Ground state of 15 particles with the Riesz repulsion 1/r² in a hard-walled disc

15 identical classical particles are confined to the disc ρ ≤ 1 in 2 dimensions. Each of the 105 pairs adds v = 1/r², with r the straight-line distance. Enclose the lowest energy E₀ over all configurations.

Bounds, including the cost of any other n, are rounded outwards (lower ones down, upper ones up) after allowing for numerical error, which can move even a round value. Gaps come from the printed bounds, and shares of the gap are rounded so that they add up.

The tangent in r² at r = 1.46 gives v ≥ 0.93826 − 0.22009r² (rounded outwards). All points lie in a ball of squared radius 1, so Σ_pairs r² ≤ 225, and E₀ ≥ 48.9. A regular 15-gon at ρ = 1 has the distances 0.416, 0.813, 1.176, 1.486, 1.732, 1.902, 1.989. Unrounded, they give v = 5.7834, 1.5112, 0.72361, 0.45268, 0.33333, 0.27639, 0.25276, so E₀ ≤ 140.1.

The best of 600 numerical descents (3 mirror lines), with its particles grouped by ρ, and with distances and energies from the unrounded positions:
particles | ρ | azimuths φ (°) | nearest r | Σv within
3 | 0.379 | 15 135 255 | 0.642 | 6.96513
12 | 1 | 0 31 61 90 120 151 181 210 240 271 301 330 | 0.51 to 0.52 | 71.52254
Pairs between rows add 41.98943. The total, verified and rounded up, gives E₀ ≤ 120.478.

Let K(x, x′) = Σ_m K_m(ρ, ρ′) cos m(φ − φ′). If each K_m is a positive semidefinite form in a few functions of ρ, then Σ_ij K, with i = j included, is a sum of squares. Subtracting it and sharing the one-body terms among the pairs gives E₀ ≥ 105 min [v − 2K(x, x′) + W(x) + W(x′)] with W = −K(x, x)/14. With functions adapted to the trial configuration above, a semidefinite program picks K at sampled positions, and the minimum is then bounded rigorously on small cells that cover all positions. Its dual, the relaxed optimum, is a pair distribution that no configuration need have. The table gives its (uncertified) particle count and mean ρ in zones cut midway between the rows above, omitting zones with under 0.01 and merging neighbours whose means nearly coincide. Gaps are relative to 15a|v′(a)| = 112, with a = 0.517 the median nearest distance.
functions for m = 0, 1, … | relaxed optimum | lower bound | gap | seconds
3 1 1 1 | 15 at 1 | 84.7 | 32% | 3.5
4 2 2 1 1 1 | 1.02 at 0.01, 13.98 at 1 | 106.6 | 12% | 4.0
5 3 3 3 2 2 1 1 1 | 2.69 at 0.36, 12.31 at 1 | 119.28 | 1.1% | 5.4
7 5 5 4 4 3 3 2 2 2 1 1 1 | 3 at 0.38, 12 at 1 | 120.427 | 0.046% | 7.4
9 7 7 6 6 5 5 4 4 4 3 3 2 2 2 1 1 1 1 | 3 at 0.38, 12 at 1 | 120.431 | 0.042% | 7.7

A harmonic costs nothing on a thin ring where its own sum vanishes. On the trial's largest row, the unrounded angles give Σ_ij cos m(φ − φ′) = 0, 0, 0.01, 0, 0, 0.001, 0, 0, 0.12, 0, 0, 143.57, 0, 0 for m = 1 to 14. Of the best kernel's gap of 0.047 (with shares from unrounded values), 31% is the trial's Σ_ij K, led by m = 3 (21%) and m = 9 (9%). Passing from sampled positions to whole cells loses 57%, and the rest is pairs above the minimum.

The number n of particles with ρ < 0.6875 is 3 in the trial and 3 in the best kernel's relaxed optimum. Once n is fixed, pairs with two, one or no particles there can have separate minima. For n = 3 a new kernel gives 3 × 0.954959 + 36 × 1.158392 + 66 × 1.149418 ≥ 120.428. One more kernel is made for n = 0 to 2 together and one for n = 4 to 15 together (15 s in all), and each n takes the best bound from any kernel, the earlier ones included:
n | E, at least
0 | 126.840
1 | 125.549
2 | 122.282
3 | 120.431
4 | 122.353
5 | 125.649
6 to 15 | 129.098
Every ground state thus has n = 3, and any other n costs at least 1.8 more. In all, 120.431 ≤ E₀ ≤ 120.478, a gap of 0.042% against the tangent's 64%.